Bounds on ground-state correlations in the spinless t–V model on the orthogonal-dimer chain at n = 1/2

Spinless fermions move on an infinite one-dimensional lattice with sites A, B, C and D in each cell. Each cell's bonds, with the far end's cell offset in brackets, are of three types:
  α (sides): A–B, A–C, B–D, C–D
  β (dimers): B–C
  γ (dimers): D–A(1)
Each site has three bonds.

  H = Σ_bonds [−t T_ij + V q_i q_j],

with T_ij = c†_i c_j + h.c. and q_i = n_i − ½. Here t = 1 and V = −1. There are n = 1/2 fermions per site, or 2 per cell, and e is the ground-state energy per site. What can be proved about ⟨q(D0) q(A1)⟩ and ⟨q(A0)⟩ and about other local means, in any ground state averaged over the translations and point symmetries of H? Sites are named by position, so B1 is site B of cell 1.

Bounds and proved ranges are rounded outwards (lower ends down, upper ends up). Percentages and ratios come from the printed numbers.

The state's expectation values (moments) have the given density, and obey four more kinds of constraint. Minimizing and maximizing a mean over all symmetric moments that do so is a semidefinite program, whose dual certifies the range.

Positivity: ⟨O†O⟩ ≥ 0 for every O on one bond, and for all linear combinations of the following. Operators are taken from windows: those of radius 0 to 8, counted in bonds, around the sites D0 A1 hold 2, 6, 8, 10, …, 22 and 24 sites. The largest supplies c_i. That of radius 6 supplies n_i; c†_i c_j; c_i c_j; q_i c_j. Here a pair i, j is a bond. Adjoints are included. Positivity is also imposed for all O on the sites B0 C0 D0 A1 B1 C1. These involve 584 moments and give e ≥ −0.6393.

Energy: a ground state lies below every trial state. Uncorrelated sites, filled at random, have energy 0. A Hartree–Fock state in a quadrupled cell (densities that differ by up to 0.61 on equivalent sites) gives e ≤ −0.6210. A matrix-product state of bond dimension 16 gives e ≤ −0.6267. So the moments' energy is held below −0.6267.

Stationarity: ⟨[H, O]⟩ = 0 for every number-conserving O. A search among O of low degree gave 21 independent equations with no new moments, raising the bound to −0.6391. Examples follow.
O = c†_i c_j − h.c., with i = B1, j = A1, gives after merging equivalent terms
  −2⟨q(A1)⟩ + 2⟨q(B1)⟩ − ⟨T(A1,B1)⟩ − ⟨T(A1,D1)⟩ + ⟨T(B1,C1)⟩ + ⟨T(D0,B1)⟩ − ⟨q(A1) T(B1,D1)⟩ + ⟨q(D0) T(A1,B1)⟩ = 0.
From the best trial state's unrounded means these terms are about −0.069, −0.069, −0.404, 0.175, 0.434, −0.076, −0.027 and 0.036, which cancel to three decimals. Without stationarity, the moments found at the lowest and highest ⟨q(D0) q(A1)⟩ make it 0.10 and 0.01.
O = q_k c†_i c_j − h.c., with i = B1, j = A1, k = C1, gives after merging equivalent terms
  −2⟨q(A1) q(B1)⟩ + 2⟨q(B1) q(C1)⟩ + ⟨q(A1) T(B1,C1)⟩ − ⟨q(B1) T(A1,C1)⟩ − ⟨q(B1) T(A1,D1)⟩ + ⟨q(B1) T(D0,C1)⟩ − ⟨q(A1) q(B1) T(C1,D1)⟩ − ⟨T(A1,B1) T(C1,D1)⟩ + ⟨q(D0) q(B1) T(A1,C1)⟩ = 0.
From the best trial state's unrounded means these terms are about 0.01498, −0.01860, −0.09755, 0.13608, 0.11442, −0.00775, −0.01020, −0.12267 and −0.00851, with sum 0.00020. Without stationarity, the moments found at the lowest and highest ⟨q(D0) q(A1)⟩ make it 0.01 and −0.03.

Stability: the state is a ground state of H − μN for some chemical potential μ, so ⟨O†[H − μN, O]⟩ ≥ 0. This is imposed for linear combinations of one-site operators from the window of radius 6. Since μ is unknown, they have to conserve N. For Hermitian O it is the sum rule ⟨[O, [H, O]]⟩ ≥ 0:
  O = q(D0) gives 2⟨T(B0,D0)⟩ + ⟨T(D0,A1)⟩ ≥ 0.

The table has the proved ranges as constraints are added, and then as some are weakened again.
constraints | ⟨q(D0) q(A1)⟩ | ⟨q(A0)⟩ | seconds
single bonds and energy | −0.250 to 0.250 | −0.365 to 0.365 | <0.1
positivity and energy | −0.131 to 0.054 | −0.037 to 0.129 | 3
+ stationarity | −0.108 to 0.034 | −0.015 to 0.113 | 3
+ stability | −0.108 to 0.034 | −0.015 to 0.113 | 3
all four, with the mean-field ceiling −0.6210 | −0.116 to 0.052 | −0.029 to 0.126 | 3
no energy ceiling | −0.250 to 0.250 | −0.285 to 0.285 | 3
no energy ceiling and no stability | −0.250 to 0.250 | −0.297 to 0.307 | 3
For ⟨q(D0) q(A1)⟩, stationarity narrows the range by 23%. With no ceiling it is 3.5 times as wide. For ⟨q(A0)⟩, stationarity narrows the range by 23%. With no ceiling it is 4.5 times as wide, and there stability cuts 5.6% of the range.

With all constraints, the proved ranges are these, beside uncertified values.
mean | bonds apart | proved range | best trial state | mean field
⟨q(A0)⟩ | 0 | −0.015 to 0.113 | 0.034 | 0.031
⟨q(B0)⟩ | 0 | −0.113 to 0.015 | −0.034 | −0.031
⟨T(D0,A1)⟩ | 1 | 0.396 to 0.649 | 0.556 | 0.566
⟨T(B0,C0)⟩ | 1 | 0.278 to 0.658 | 0.434 | 0.438
⟨T(A0,B0)⟩ | 1 | 0.354 to 0.449 | 0.404 | 0.404
⟨T(B0,A1)⟩ | 2 | −0.154 to 0.036 | −0.076 | −0.079
⟨T(A0,D0)⟩ | 2 | −0.387 to 0.018 | −0.175 | −0.163
⟨q(D0) q(A1)⟩ | 1 | −0.108 to 0.034 | −0.061 | −0.082
⟨q(B0) q(C0)⟩ | 1 | −0.085 to 0.038 | −0.009 | −0.008
⟨q(A0) q(B0)⟩ | 1 | −0.042 to 0.038 | −0.007 | −0.011
⟨q(A0) q(D0)⟩ | 2 | −0.059 to 0.059 | −0.007 | 0.008
⟨q(B0) q(A1)⟩ | 2 | −0.044 to 0.065 | −0.016 | −0.012

The ranges exclude none of the mean-field values. The energy itself is known to 2.0% of the 0.6267 gained over the uncorrelated sites: −0.6391 ≤ e ≤ −0.6267.